Two electrons in an oblate quantum dot

Two electrons in a trap with frequencies 1, 1 and 3 have the relative Hamiltonian H = p² + ¼[x² + y² + 9z²] + λ/r on ℝ³, in oscillator units, with λ = 2. E₁ ≤ E₂ ≤ … are its triplet levels that are odd in z, with angular momentum 2 about that axis.

Bounds, including ρ, are rounded outwards (lower ones down, upper ones up). Gaps come from the printed numbers.

At λ = 0, the levels 3(i + ½) + (j + 1), with i odd and j = 2, 4, …, begin with 7.5 at (1, 2), 9.5 at (1, 4), 11.5 at (1, 6), 13.5 at (1, 8), 13.5 at (3, 2) and 15.5 at (1, 10). The tangent 2/r ≥ 3/2.77 − r²/2.77³ takes 0.1882 off each squared trap frequency, leaving modes 2.9685 and 0.9010. So E₁ ≥ 8.238 from 1.0830 + 1.5 × 2.9685 + 3 × 0.9010 and E₂ ≥ 10.040 from 1.0830 + 1.5 × 2.9685 + 5 × 0.9010.

Trial functions are rᵏ Y(l, m = 2) exp(−0.425r²), with θ the angle from the z axis and |l| ≤ k ≤ D. H sends rᵏ to [l(l + 1) − k(k + 1)]rᵏ⁻² + λrᵏ⁻¹ + (1.7k + 2.55)rᵏ + (−0.4725 + 2 cos²θ)rᵏ⁺², and between l = 3, 5 and 7, cos²θ has diagonal 1/3, 17/39, 103/221 and couplings √(4/99) and √(96/1859).

Levels rise with λ, and if Eₙ₊₁ ≥ ρ, a state with mean η < ρ and variance σ² proves Eₙ ≥ η − σ²/(ρ − η). So start from E₆ ≥ 15.5, and raise λ while the Ritz value of E₅ (D = 28) stays under that.
λ | Ritz values just below η | η − σ²/(ρ − η) | from here on
2 | 8.32, 10.24, 12.19, 14.14 | 14.2485 − (6.4×10⁻⁶)/(15.5 − 14.2485) | E₅ ≥ 14.248
2 | 8.32, 10.24, 12.19 | 14.1417 − 0.00038/(14.248 − 14.1417) | E₄ ≥ 14.138

At λ = 2, take ρ = 14.138. On the lowest three Ritz vectors, each negative eigenvalue μ of H − ρ against (H − ρ)² gives one of Lehmann's lower bounds ρ + 1/μ, from E₃ down. E₁'s gap is relative to its Coulomb shift 0.815.
D | functions | E₃ | E₂ | E₁ | σ² for E₁ | gap | time
6 | 6 | [9.88, 15.11] | [7.84, 11.52] | ≤ 8.654 | 2.2 | – | 10 ms
8 | 12 | [10.51, 13.47] | [8.32, 10.73] | [4.73, 8.40] | 0.78 | 450% | 10 ms
12 | 30 | [11.36, 12.40] | [10.02, 10.29] | [8.307, 8.318] | 0.046 | 1.3% | 20 ms
16 | 56 | [12.04, 12.21] | [10.232, 10.244] | [8.31508, 8.31531] | 0.0013 | 0.028% | 30 ms
24 | 132 | [12.18643, 12.18683] | [10.2415394, 10.2415465] | [8.315260993, 8.315261052] | 3.4×10⁻⁷ | 7.2×10⁻⁶% | 90 ms
For E₁ alone, ρ = 10.040 would have served too. E₁'s trial state has weights 0.7024, 0.2389, 0.0494, 0.0080, 0.0011, 0.0001 in l = 3, 5, 7, 9, 11, 13, and under 0.0001 in each other l.